10 to 36 fermions held together by a logarithmic potential in two dimensions

N identical fermions move in the two-dimensional continuum at zero total momentum, with H = Σpᵢ²/2m + Σv(rᵢⱼ) over all pairs and v(r) = ln r. Units are ħ = m = 1. They have four spin states. Bound the bottom E of the spectrum when these hold 3 + 3 + 3 + 1, 4 + 3 + 2 + 1, 8 + 7 + 6 + 2 or 18 + 10 + 7 + 1 particles.

Bounds are rounded outwards (lower ones down, upper ones up), with each boson energy in the summary rounded up. Gaps come from the printed numbers.

Pairs. At zero total momentum H is the sum over pairs of ap² + v with a = 2/N (Hall–Post), so an even pair is above that operator's lowest even level, and an odd pair above its lowest odd one. Even pairs outnumber odd ones by at most Σ(column − row) over the Young diagram whose columns are the spin populations.
Stars. H is also half the sum, over each choice of a central particle, of the others moving independently around it in ap² + v with a = 1/(N − 1) (Lévy-Leblond). They must fill its levels by Pauli's rule. Let Fₙ be the sum of the lowest n states; labels such as 1p count the levels within a partial wave. A spin state with n particles then contributes [(N − n)Fₙ + nFₙ₋₁]/2.
Upper bounds come from determinants of oscillator orbitals, the lowest being exp(−r²/2s), filled in the order x, y, xx, xy, …. With Q quanta, their internal kinetic energy is (Q + (N − 1))/2s, and their potential energy is a sum of Talmi integrals Iₖ, the means of v in the densities r²ᵏ exp(−r²/2s). As v is concave in r², any tangent α + λr² lies above it, and that solvable problem bounds E from the same side (envelope theory).

N = 3 + 3 + 3 + 1. At a = 1/5 the even and odd levels are at least −0.2783 and 0.5814. The diagram gives 3, so at least 21 of the 45 pairs are odd, and E ≥ 24 × (−0.2783) + 21 × 0.5814 ≥ 5.53. At a = 1/9 the lowest states are at or above −0.5722 (1s) and 0.2875 (1p ×2), so E ≥ 10.5 F₃ + 4.5 F₂ + 4.5 F₁ = 10.5 × 0.0028 + 4.5 × (−0.2847) + 4.5 × (−0.5722) ≥ −3.83. The determinant has Q = 6 and ⟨H⟩ = 7.5/s + 21I₀ + 18I₁ + 6I₂. At s = 0.333, I₀, I₁, … ≈ −0.4918, 0.008159, 0.2582, so ⟨H⟩ ≈ 22.52 − 8.63 and E ≤ 13.89. The tangent at r = 1.05 has α ≈ −0.4512 and λ ≈ 0.4535, so E ≤ 45α + 15√(20λ) ≤ 24.88.

N = 4 + 3 + 2 + 1. At a = 1/5 the even and odd levels are at least −0.2783 and 0.5814. The diagram gives 0, so on average at least 22.5 of the 45 pairs are odd, and E ≥ 22.5 × (−0.2783) + 22.5 × 0.5814 ≥ 6.81. At a = 1/9 the lowest states are at or above −0.5722 (1s), 0.2875 (1p ×2) and 0.5626 (2s), so E ≥ 3 F₄ + 5.5 F₃ + 5.5 F₂ + 5.5 F₁ = 3 × 0.5654 + 5.5 × 0.0028 + 5.5 × (−0.2847) + 5.5 × (−0.5722) ≥ −3.01. The determinant has Q = 7 and ⟨H⟩ = 8/s + (315/16)I₀ + (319/16)I₁ + (17/16)I₂ + (69/16)I₃. At s = 0.356, I₀, I₁, … ≈ −0.4584, 0.04155, 0.2916, 0.4582, so ⟨H⟩ ≈ 22.472 − 5.911 and E ≤ 16.57. The tangent at r = 1.12 has α ≈ −0.3867 and λ ≈ 0.3986, so E ≤ 45α + 16√(20λ) ≤ 27.78.

N = 8 + 7 + 6 + 2. At a = 2/23 the even and odd levels are at least −0.6947 and 0.1650. The diagram gives −40, so on average at least 146.5 of the 253 pairs are odd, and E ≥ 106.5 × (−0.6947) + 146.5 × 0.1650 ≥ −49.9. At a = 1/22 the lowest states are at or above −1.0191 (1s), −0.1594 (1p ×2), 0.1157 (2s), 0.2988 (1d ×2) and 0.4639 (2p ×2), so E ≥ 7.5 F₈ + 12 F₇ + 12 F₆ + 3 F₅ + 10.5 F₂ + F₁ = 7.5 × 0.3032 + 12 × (−0.1607) + 12 × (−0.6246) + 3 × (−0.9234) + 10.5 × (−1.1785) + 1 × (−1.0191) ≥ −23.4. The determinant has Q = 34 and ⟨H⟩ = 28/s + ⟨V⟩. At s = 0.221, ⟨H⟩ ≈ 126.70 − 46.68 and E ≤ 80.1. The tangent at r = 1.06 has α ≈ −0.4417 and λ ≈ 0.4450, so E ≤ 253α + 56√(46λ) ≤ 141.7.

N = 18 + 10 + 7 + 1. At a = 1/18 the even and odd levels are at least −0.9187 and −0.0590. The diagram gives −192, so at least 411 of the 630 pairs are odd, and E ≥ 219 × (−0.9187) + 411 × (−0.0590) ≥ −225.5. At a = 1/35 the lowest states are at or above −1.2512 (1s), −0.3915 (1p ×2), −0.1165 (2s), 0.0666 (1d ×2), 0.2318 (2p ×2), 0.3801 (1f ×2), 0.3995 (3s), 0.4981 (2d ×2), 0.6166 (3p ×2), 0.6186 (1g ×2) and 0.7104 (2f ×2), so E ≥ 9 F₁₈ + 9 F₁₇ + 13 F₁₀ + 5 F₉ + 14.5 F₇ + 3.5 F₆ + 17.5 F₁ = 9 × 3.7828 + 9 × 3.0724 + 13 × (−0.7937) + 5 × (−1.1738) + 14.5 × (−1.7857) + 3.5 × (−2.0175) + 17.5 × (−1.2512) ≥ −9.4. The determinant has Q = 86 and ⟨H⟩ = 60.5/s + ⟨V⟩. At s = 0.192, ⟨H⟩ ≈ 315.10 − 64.28 and E ≤ 250.9. The tangent at r = 1.15 has α ≈ −0.36024 and λ ≈ 0.37807, so E ≤ 630α + 121√(72λ) ≤ 404.4.

Summary. The first bound puts every pair in the even level. The gap is between the best lower bound and the upper one, relative to the trial state's kinetic energy.
N | no Pauli rule | parity | stars | upper bound | gap
3 + 3 + 3 + 1 | −12.53 | 5.53 | −3.83 | 13.89 | 37% (parity)
4 + 3 + 2 + 1 | −12.53 | 6.81 | −3.01 | 16.57 | 43% (parity)
8 + 7 + 6 + 2 | −175.8 | −49.9 | −23.4 | 80.1 | 82% (stars)
18 + 10 + 7 + 1 | −578.8 | −225.5 | −9.4 | 250.9 | 83% (stars)
Subtracting the energy of a Gaussian state of as many bosons proves that antisymmetry costs at least 5.53 + 11.10 = 16.63 for N = 3 + 3 + 3 + 1, 6.81 + 11.10 = 17.91 for N = 4 + 3 + 2 + 1, −23.4 + 167.7 = 144.3 for N = 23 and −9.4 + 558.9 = 549.5 for N = 36.